Two protons and three neutrons in the 0f7/2 shell with an attraction in J = 3 pairs alone: bounds on the lowest I = 15/2, T = 1/2 level

Two protons and three neutrons occupy one j = 7/2 orbit, a finite basis of 16 states. In MeV,
H = −n₃,
where n_J counts the pairs of angular momentum J = 0, …, 7 (isospin 1 for even J, 0 for odd). The lowest level thus has as many J = 3 pairs as its quantum numbers permit. Bound E, the lowest of the eight levels with total spin I = 15/2 and isospin T = 1/2.

Bounds are rounded outwards (lower ones down, upper ones up), and the certificate's collected terms down. Gaps and percentages come from the printed numbers.

⟨H⟩ depends only on the mean n_J ≥ 0, so minimizing it under any conditions that every state obeys bounds E from below. There are 5·4/2 = 10 pairs, so E ≥ 10·(−1) = −10. Written as a sum over pairs, T² fixes Y = n₀ + n₂ + n₄ + n₆ at T(T + 1)/2 + 3·5·3/8 = 6. Likewise I² fixes X = 2 n₁ + 6 n₂ + 12 n₃ + 20 n₄ + 30 n₅ + 42 n₆ + 56 n₇ at I(I + 1) + 5·3·j(j + 1) = 255/4 + 945/4 = 300. These sum rules give −4.00, at n₃ = 4 and n₆ = 6.

The square of the rank-k multipole operator (k = 2, …, 7) can't be negative. Recoupled into pairs, it is G_k = 5 + 2 Σ R_k(J) n_J ≥ 0, with R_k(J) = −8(−1)^J{7/2 7/2 J; 7/2 7/2 k} (a 6j symbol). The isovector one (k ≥ 1) is G′_k = 15 + 2 (Σ_(J even) − 3 Σ_(J odd)) R_k(J) n_J ≥ 0. The SO(5) quasi-spin Casimir gives n₀ = [(5 − v)(17 − v)/4 + t(t + 1) − 3/4]/8 at seniority v and reduced isospin t. State counting allows (v, t) = (3, 3/2), (3, 1/2) and (5, 1/2), with n₀ = 5/4, 7/8 and 0, so n₀ ≤ 5/4.

Of these 14 inequalities the minimum violates two. Each step imposes the violated one that raises the bound most. Bounds come from the unrounded minima.
1. G₄ = 5 + (1386 n₀ + 506 n₁ − 462 n₂ − 606 n₃ + 154 n₄ + 618 n₅ − 462 n₆ + 98 n₇)/693 is −2.50 there. Imposing G₄ ≥ 0 gives E ≥ −3.35, at n₀ ≈ 0.6869, n₃ ≈ 3.344, n₆ ≈ 5.313 and n₇ ≈ 0.6557. In its place, G′₃ (which was −0.84) would give −3.84.
2. G′₃ = 15 − (462 n₀ − 858 n₁ + 22 n₂ + 558 n₃ − 202 n₄ − 18 n₅ + 238 n₆ + 294 n₇)/231 is −0.76 there. Imposing G′₃ ≥ 0 gives E ≥ −3.31, at n₀ ≈ 0.567, n₃ ≈ 3.30, n₄ ≈ 0.313, n₆ ≈ 5.12 and n₇ ≈ 0.697.
Now all 14 hold. For a certificate, subtract the conditions with rounded multipliers, collect terms, and give all 10 pairs the lowest coefficient:
H ≥ H − 0.2607 G₄ − 0.05488 G′₃ − 0.4113 (Y − 6) − 0.01528 (X − 300)
≥ 4.9251 − 0.8230 n₀ − 0.4248 n₁ − 0.3240 n₂ − 0.8229 n₃ − 0.8229 n₄ − 0.6952 n₅ − 0.8228 n₆ − 0.8227 n₇
≥ 4.9251 − 10·0.8230 ≥ −3.31.
Leaving out one group at a time, the linear program falls to −3.84 without the even-rank G_k and to −3.35 without the G′_k, and can spare seniority or the odd-rank G_k.

Trial states in this sector bound E from above. One of greatest G₂, with n_J ≈ 0.52, 0.46, 1.66, 0.50, 1.57, 0.48, 2.25, 2.55, gives E ≤ −0.50. The best I = 15/2, T = 1/2 vector in 38 determinants (10 ms), with n_J ≈ 0.60, 0.09, 0.61, 1.77, 1.49, 0.51, 3.30, 1.63, gives E ≤ −1.76. The best vector's excess of 1.55 MeV over −3.31 comes from the certificate's terms (multiplier times value in the unrounded state), led by 0.2607·3.13 for G₄ (53%), 0.05488·5.68 for G′₃ (20%), 0.499·0.613 for n₂ (20%), 0.1278·0.514 for n₅ (4%) and 0.3982·0.0898 for n₁ (2%). The other 1% is rounding and smaller terms.

For O of the form a†a†a† (T1) or a†a†a (T2), the three-body terms of O†O + OO† ≥ 0 cancel, which leaves 37 matrix conditions on the n_J, of size ≤ 8. Step 2 violates 13, above all T2 at rank 3/2 and isospin 1/2. That one implies 105 n₀ + 81 n₁ + 36 n₂ − 40 n₃ + 49 n₄ + 146 n₅ − 26 n₆ + 5 n₇ ≥ 0, where step 2 has −187, and this cut alone gives −2.73. With all 37, a minimum (uncertified) has n_J ≈ 0.27, 0.10, 0.09, 2.39, 1.23, 0.90, 4.40, 0.61.
conditions | E ≥ | gap | time
sum rules | −4.00 | 229% | <1 ms
linear program | −3.31 | 158% | 2 ms
+ T1 | −3.31 | 158% | 20 ms
+ T2 | −2.40 | 65% | 40 ms
Gaps to the upper bound are shares of the 0.98 MeV of binding below −0.78, the mean energy of all T = 1/2 states. So −2.40 ≤ E ≤ −1.76 MeV, with the lower bound from the T2 row, whose own certificate isn't printed.

Nearby spins have these numbers of levels, two lower bounds and upper bound.
I | levels | linear program | + T1, T2 | E ≤
7/2 | 10 | −4.00 | −3.03 | −2.61
9/2 | 10 | −3.90 | −2.91 | −2.24
11/2 | 10 | −3.74 | −2.77 | −2.23
13/2 | 9 | −3.54 | −2.59 | −1.97
15/2 | 8 | −3.31 | −2.40 | −1.76
17/2 | 6 | −3.05 | −2.17 | −1.33
19/2 | 5 | −2.75 | −1.91 | −1.47
21/2 | 3 | −2.29 | −1.55 | −0.80
The lowest T = 1/2 level lies at or below −2.61. Run on all 14 possible spins, listed or not, the linear program leaves I ≤ 19/2 for it, the least bound among the rest being −2.29 at I = 21/2. Adding T1 and T2 leaves I ≤ 11/2, the least bound among the rest being −2.59 at I = 13/2.